Blume–Emery–Griffiths model on the Shastry–Sutherland lattice, with J₁, J₂, J₃, K₁ and D

The infinite Shastry–Sutherland lattice has sites (1,−2), (−2,−1), (2,1), (−1,2), repeated with periods (6,0) and (0,6), with metric R² = x² + y². Each site has a spin S = 0 or ±1, and H = Σ J SᵢSⱼ + Σ K Sᵢ²Sⱼ² + Σ D Sᵢ², counting each pair once, with couplings labelled by symmetry class.

class | R² | example | pairs per site
1 | 8 | (4,−1) to (2,1) | 1/2
2 | 10 | (2,1) to (−1,2) | 2
3 | 20 | (−2,−1) to (2,1) | 1

Bound the ground-state energy per site, E₀, for (J₁, J₂, J₃, K₁, D) = (5, −3, −1, 3, 1), (5, −3, −5, 4, 6), (3, 2, −1, 3, 2), (6, 4, 1, 2, 2), (−10, −1, 4, −8, 3), (3, −2, 1, 2, 2) and (6, −3, 1, 5, 1).

With spatial averages Q = ⟨S²⟩, C = ⟨SᵢSⱼ⟩ and X = ⟨Sᵢ²Sⱼ²⟩, the energy per site is E = (1/2)J₁C₁ + 2J₂C₂ + J₃C₃ + (1/2)K₁X₁ + DQ. An inequality that holds in every state of a small cluster can be averaged over all the cluster's symmetry images. That makes it a linear constraint on these moments in any configuration, periodic or not. Below, a, b, c, … are the values on a cluster's sites, in order, and brackets give the classes of their pairs. Each step adds a constraint that the last optimum violates, and minimizes E again. The steps were picked from a wider search, with the final certificate known.

For (5, −3, −1, 3, 1), E = Q + (5/2)C₁ − 6C₂ − C₃ + (3/2)X₁. Term by term, E ≥ −19/2 at the moments (Q, C₁, C₂, C₃, X₁) = (0, −1, 1, 1, 0).
On the pair a (−2,−1), b (2,1) [in class 3], the integer N = a−b has ⟨N⟩ = 0 and ⟨N²⟩ = 2Q − 2C₃, so N(N−1) ≥ 0 gives L₁ = Q − C₃ ≥ 0. It was −1 at the last optimum; now linear programming gives E ≥ −17/2 at (0, −1, 1, 0, 0).
On (4,−1), (2,1) [in class 1], ab + a²b² ≥ 0 in all 3² states, so L₂ = C₁ + X₁ ≥ 0. It was −1; now E ≥ −7 at (0, −1, 1, 0, 1).
On the sites of L₂, a² + b² − 2a²b² ≥ 0 in all 3² states, so L₃ = Q − X₁ ≥ 0. It was −1, but (1, −1, 1, 1, 1) still reaches −7.
On the triangle a (2,1), b (−1,2), c (1,4) [bc in class 1; ab, ac in 2], (b+c−2a)(b+c−2a−1) ≥ 0 gives L₄ = 3Q + C₁ − 4C₂ ≥ 0. It was −2; now E ≥ −9/2 at (1, 0, 3/4, 1, 0).
On the sites of L₂, −a² − b² + a²b² ≥ −1 in all 3² states, so L₅ = 1 − 2Q + X₁ ≥ 0. It was −1; now E ≥ −4 at (1, −1, 1/2, 1, 1).
On the sites of L₄, b² + c² − ab − ac + bc − b²c² ≥ 0 in all 3³ states, so L₆ = 2Q + C₁ − 2C₂ − X₁ ≥ 0. It was −1; now E ≥ −13/5 at (3/5, −1/5, 2/5, 3/5, 1/5).
On the sites of L₄, 2a² − 2ab − 2ac + bc + b²c² ≥ 0 in all 3³ states, so L₇ = 2Q + C₁ − 4C₂ + X₁ ≥ 0. It was −2/5; now E ≥ −7/3 at (2/3, −1/3, 1/3, 2/3, 1/3).
On a (1,−2), b (−4,1), c (2,1), d (−1,2), e (1,4) [de in 1; ac, bd, cd, ce in 2; ad in 3; ab, be in a further class 5, with R² = 34; ae, bc in a further class 6, with R² = 36], N = 2d+e−a−b−c has ⟨N⟩ = 0 and ⟨N²⟩ = 8Q + 4C₁ − 8C₂ − 4C₃, so N(N−1) ≥ 0 gives L₈ = 2Q + C₁ − 2C₂ − C₃ ≥ 0. It was −1/3; now E ≥ −2 at (2/3, −1/3, 1/3, 1/3, 1/3).
The certificate is E + 2 = 2L₅ + L₆ + (1/2)L₇ + L₈, in which no term is negative. From above, a search of periodic cells suggests S = +1 everywhere. Per cell SᵢSⱼ sums to 2 over 2, 8 over 8 and 4 over 4 pairs, and the moments are (1, 1, 1, 1, 1), so E₀ = −2.
Relative to the ordering energy (a uniformly random configuration’s energy minus this one’s), 4/3 + 2 = 10/3, the gap went 225%, 195%, 150%, 150%, 75%, 60%, 18%, 10%, 0, and dropping one constraint reopens it to 30% (L₅), 30% (L₆), 6.0% (L₇) or 10% (L₈).

For (5, −3, −5, 4, 6), E = 6Q + (5/2)C₁ − 6C₂ − 5C₃ + 2X₁. With L₁ to L₈, E ≥ −1 at (1/2, 0, 1/4, 1/2, 0).
The certificate is E + 1 = 3L₁ + L₅ + (1/2)L₇ + 2L₈ + (1/2)X₁. Take S = +1 where 3x − y ≡ 1, 11 mod 12; otherwise S = 0 (8-site cell). Per cell SᵢSⱼ sums to 0 over 4, 4 over 16 and 4 over 8 pairs, which matches the optimum, so E₀ = −1.
Relative to the ordering energy, 44/9 + 1 = 53/9, dropping one constraint reopens the gap to 25% (L₁), 17% (L₅), 4.2% (L₇) or 8.5% (L₈). For general couplings the multipliers are −J₁ − J₂ − J₃ on L₁, (−J₂ − J₃ − D)/2 on L₅, (−J₁ − 2J₂)/2 on L₇, J₁ + J₂ on L₈ and (J₁ + 3J₂ + J₃ + K₁ + D)/2 on X₁. Varying J₃ alone, the proof holds for −6 ≤ J₃ ≤ −3. Below −6 the structure is beaten by S = +1 everywhere, with moments (1, 1, 1, 1, 1). Above −3 it is beaten by S = 0 everywhere, with moments (0, 0, 0, 0, 0).

For (3, 2, −1, 3, 2), E = 2Q + (3/2)C₁ + 4C₂ − C₃ + (3/2)X₁. With L₁ to L₈, E ≥ −4 at (0, 0, −1, 0, 0).
On (2,1), (−1,2) [in class 2], b² + ab ≥ 0 in all 3² states, so L₉ = Q + C₂ ≥ 0. It was −1; now E ≥ −3 at (1, −1, −1, 1, 1).
On the sites of L₄, 2a² + 2ab + 2ac + bc + b²c² ≥ 0 in all 3³ states, so L₁₀ = 2Q + C₁ + 4C₂ + X₁ ≥ 0. It was −2; now E ≥ −1 at (1, −1, −1/2, 1, 1).
On the sites of L₄, b² + c² + ab + ac + bc − b²c² ≥ 0 in all 3³ states, so L₁₁ = 2Q + C₁ + 2C₂ − X₁ ≥ 0. It was −1; now E ≥ −2/3 at (2/3, −1/3, −1/3, 2/3, 1/3).
On a (1,−2), b (4,−1), c (2,1), d (−1,2), e (1,4), add these lines, whose means follow the arrows:
  3d² + 2a² + c² + e² → 7Q
  2de + bc → 3C₁
  2(ab + cd + ce) → 6C₂
  −4ad → −4C₃
  be − bd → 0, in class 5
Over 3⁵ states the least sum is 0, so L₁₂ = 7Q + 3C₁ + 6C₂ − 4C₃ ≥ 0. It was −1; now E ≥ −1/2 at (1/2, 0, −1/4, 1/2, 0).
The certificate is E + 1/2 = (1/8)L₂ + (1/2)L₅ + (5/8)L₁₀ + (1/4)L₁₂ + (1/4)X₁. Take S = −1 at (5,2), (1,4); S = +1 at (−2,−1), (2,1); otherwise S = 0, with periods (6,6), (6,−6) (8-site cell). Per cell SᵢSⱼ sums to 0 over 4, −4 over 16 and 4 over 8 pairs, which matches the optimum, so E₀ = −1/2.
Relative to the ordering energy, 2 + 1/2 = 5/2, the gap went 140%, 100%, 20%, 6.7%, 0, and dropping one constraint reopens it to 4.4% (L₂), 20% (L₅), 25% (L₁₀) or 6.7% (L₁₂). The simpler choice of S = −1 where x ≡ 0 mod 2; otherwise S = +1 (4-site cell) has moments (1, 1, −1, 1, 1), so the certificate's nonzero terms are L₂ = 2 and X₁ = 1, and it lies (1/8)·2 + (1/4)·1 = 1/2 above the lower bound.

For (6, 4, 1, 2, 2), E = 2Q + 3C₁ + 8C₂ + C₃ + X₁. With L₁ to L₁₂, E ≥ −3 at (2/3, −1/3, −1/3, −1, 1/3).
On (1,−2), (2,1), (−1,2) [ab, bc in 2; ac in 3], b² + c² + ab + ac + 2bc ≥ 0 in all 3³ states, so L₁₃ = 2Q + 3C₂ + C₃ ≥ 0. It was −2/3; now E ≥ −7/3 at (2/3, −1/3, −1/3, −1/3, 1/3).
On the square a (1,−2), b (−2,−1), c (2,1), d (−1,2), add:
  a² + b² + c² + d² → 4Q
  2(ab + ac + bd + cd) → 8C₂
  2(ad + bc) → 4C₃
Over 3⁴ states the least sum is 0, so L₁₄ = Q + 2C₂ + C₃ ≥ 0. It was −1/3; now E ≥ −2 at (2/3, −1/3, −1/3, 0, 1/3).
On a (1,−2), b (4,−1), c (2,1), d (−1,2), e (5,2), f (1,4), add:
  4c² + 2(b² + d² + f²) + a² + e² → 12Q
  5bc + 3df → 8C₁
  4(ac + cd + ce + cf) + 3(ab + be) → 22C₂
  2(ad + ef) → 4C₃
  −(b²c² + d²f²) → −2X₁
Over 3⁶ states the least sum is −2, so L₁₅ = 1 + 6Q + 4C₁ + 11C₂ + 2C₃ − X₁ ≥ 0. It was −1/3; now E ≥ −11/6 at (2/3, −1/3, −1/3, 1/6, 1/3).
The certificate is E + 11/6 = (1/6)L₂ + (4/3)L₅ + (5/12)L₁₀ + (5/12)L₁₁ + (1/2)L₁₅. Take S = −1 where y ≡ 1, 5 mod 9; S = +1 for 4, 8; otherwise S = 0 (12-site cell). Per cell SᵢSⱼ sums to −2 over 6, −8 over 24 and 2 over 12 pairs, which matches the optimum, so E₀ = −11/6.
Relative to the ordering energy, 16/9 + 11/6 = 65/18, the gap went 32%, 14%, 4.6%, 0, and dropping one constraint reopens it to 4.6% (L₂), 21% (L₅), 4.8% (L₁₀), 1.6% (L₁₁) or 4.6% (L₁₅). As C₃ = 1/6 + (1/6)L₂ − (2/3)L₅ − (7/12)L₁₀ − (19/12)L₁₁ + (1/2)L₁₅, any configuration within ε of E₀ has 1/6 − (19/5)ε ≤ C₃ ≤ 1/6 + ε.

For (−10, −1, 4, −8, 3), E = 3Q − 5C₁ − 2C₂ + 4C₃ − 4X₁. With L₁ to L₁₅, E ≥ −12 at (1, 1, 1, −1, 1).
On the sites of L₁₃, (2b−a−c)(2b−a−c−1) ≥ 0 gives L₁₆ = 3Q − 4C₂ + C₃ ≥ 0. It was −2; now E ≥ −11 at (1, 1, 1/2, −1, 1).
On the sites of L₁₃, a² + c² − ab + 2ac − bc ≥ 0 in all 3³ states, so L₁₇ = Q − C₂ + C₃ ≥ 0. It was −1/2; now E ≥ −10 at (1, 1, 0, −1, 1).
The certificate is E + 10 = (1/3)L₁₄ + (8/3)L₁₇ + 5(1 − C₁) + (1 + C₃) + 4(1 − X₁). Take S = −1 where x + y ≡ 1 mod 4; otherwise S = +1 (8-site cell). Per cell SᵢSⱼ sums to 4 over 4, 0 over 16 and −8 over 8 pairs, which matches the optimum, so E₀ = −10.
Relative to the ordering energy, 2/9 + 10 = 92/9, the gap went 20%, 9.8%, 0, and dropping one constraint reopens it to 9.8% (L₁₇). Dropping just L₁₄ costs nothing. For general couplings the multipliers are (2J₂ + D)/3 on L₁₄, (2D − 2J₂)/3 on L₁₇, −J₁/2 on (1 − C₁), J₃ − D on (1 + C₃) and −K₁/2 on (1 − X₁). Varying J₂ alone, the proof holds for −3/2 ≤ J₂ ≤ 3.

For (3, −2, 1, 2, 2), E = 2Q + (3/2)C₁ − 4C₂ + C₃ + X₁. With L₁ to L₁₇, E ≥ −1/2 at (2/3, −1/3, 1/3, −1/3, 1/3).
On a (1,−2), b (−2,−1), c (−4,1), d (2,1), e (−1,2), f (1,4), add:
  4(d² + e²) + 2(a² + b² + f²) → 14Q
  3bc + 2ef → 5C₁
  −2ce − 4(ab + ad + df) − 6(be + de) → −26C₂
  4(ae + bd) → 8C₃
  b²c² → X₁
  2cf − 2ac → 0, in class 5
Over 3⁶ states the least sum is 0, so L₁₈ = 14Q + 5C₁ − 26C₂ + 8C₃ + X₁ ≥ 0. It was −10/3; now E ≥ −1/12 at (2/3, −1/3, 1/3, 1/12, 1/3).
On a cluster of 6 sites, optimized weights (not listed), checked on all 3⁶ states, give L₁₉ = 21Q + 10C₁ − 37C₂ + 8C₃ + 2X₁ ≥ 0. It was −1/3; now E ≥ −1/13 at (8/13, −3/13, 4/13, 1/26, 3/13).
On a (1,−2), b (−2,−1), c (4,−1), d (2,1), e (−1,2), f (5,2), g (1,4), k (4,5), add:
  2(a² + f²) + b² + c² + d² + e² + g² + k² → 10Q
  3eg + cd → 4C₁
  −2(ab + ac + ad + cf + df + fk) − 3(be + de + dg + gk) → −24C₂
  2(ae + bd + dk + fg) → 8C₃
  2e²g² + c²d² → 3X₁
  ce + cg − (bg + ek) → 0, in class 5
Over 3⁸ states the least sum is −1, so L₂₀ = 1 + 10Q + 4C₁ − 24C₂ + 8C₃ + 3X₁ ≥ 0. It was −2/13; now E ≥ −1/15 at (8/15, −1/5, 4/15, 1/30, 1/5).
The certificate is E + 1/15 = (73/120)L₂ + (1/12)L₇ + (1/120)L₁₈ + (1/20)L₁₉ + (1/15)L₂₀. Take S = −1 where 4x + 3y ≡ 1, 2, 10, 11, 25, 29, 34, 38, 43, 47 mod 60; S = +1 for 4, 8, 13, 17, 31, 32, 40, 41, 55, 59; otherwise S = 0 (40-site cell). Per cell SᵢSⱼ sums to −4 over 20, 20 over 80 and 2 over 40 pairs, and the moments are (1/2, −1/5, 1/4, 1/20, 1/5), so −1/15 ≤ E₀ ≤ −1/20. The gap, (1/120)·(1/10) + (1/20)·(1/20) + (1/15)·(1/5) = 1/60, comes from L₁₈ = 1/10, L₁₉ = 1/20 and L₂₀ = 1/5. The search did not close it.
Relative to the ordering energy, 16/9 + 1/20 = 329/180, the gap went 25%, 1.8%, 1.5%, 0.91%, and dropping one constraint widens it to 28% (L₂), 2.5% (L₇), 1.1% (L₁₈), 1.8% (L₁₉) or 1.5% (L₂₀). The simpler choice of S = +1 where 2x + 3y ≡ 1, 5, 8, 16, 19, 28, 31 mod 48; S = −1 for 2, 11, 14, 22, 25, 29, 34, 37, 47; otherwise S = 0 (32-site cell) has moments (1/2, −1/8, 1/4, 1/32, 1/8), so the certificate's nonzero terms are L₁₈ = 1/4, L₁₉ = 1/2 and L₂₀ = 1/8, and it lies (1/120)·(1/4) + (1/20)·(1/2) + (1/15)·(1/8) = 17/480 above the lower bound.

For (6, −3, 1, 5, 1), E = Q + 3C₁ − 6C₂ + C₃ + (5/2)X₁. With L₁ to L₂₀, E ≥ −11/8 at (2/3, −1/3, 1/3, 1/8, 1/3).
On a cluster of 7 sites, optimized weights (not listed), checked on all 3⁷ states, give L₂₁ = 4 + 28Q + 21C₁ − 64C₂ + 12C₃ + 11X₁ ≥ 0. It was −1/2; now E ≥ −4/3 at (2/3, −1/3, 1/3, 1/6, 1/3).
The certificate is E + 4/3 = (11/12)L₂ + L₅ + (1/3)L₆ + (1/12)L₂₁. Take S = −1 where y ≡ 1, 4, 5, 8 mod 18; S = +1 for 10, 13, 14, 17; otherwise S = 0 (12-site cell). Per cell SᵢSⱼ sums to −2 over 6, 8 over 24 and 2 over 12 pairs, which matches the optimum, so E₀ = −4/3.
Relative to the ordering energy, 16/9 + 4/3 = 28/9, the gap went 1.3%, 0, and dropping one constraint reopens it to 27% (L₂), 20% (L₅), 8.3% (L₆) or 1.3% (L₂₁). For general couplings the multipliers are (4J₁ + 8J₂ − J₃ + 2K₁ + 2D)/12 on L₂, (J₁ − 4J₂ − 3J₃ − K₁ − 4D)/6 on L₅, (J₁ − J₂ − 2J₃ − K₁ − D)/3 on L₆, (K₁ + D − J₁ − 2J₂ − 6J₃)/6 on L₇ and J₃/12 on L₂₁. Varying D alone, the proof holds for 1 ≤ D ≤ 2.

The searches whose results were kept took 2 s.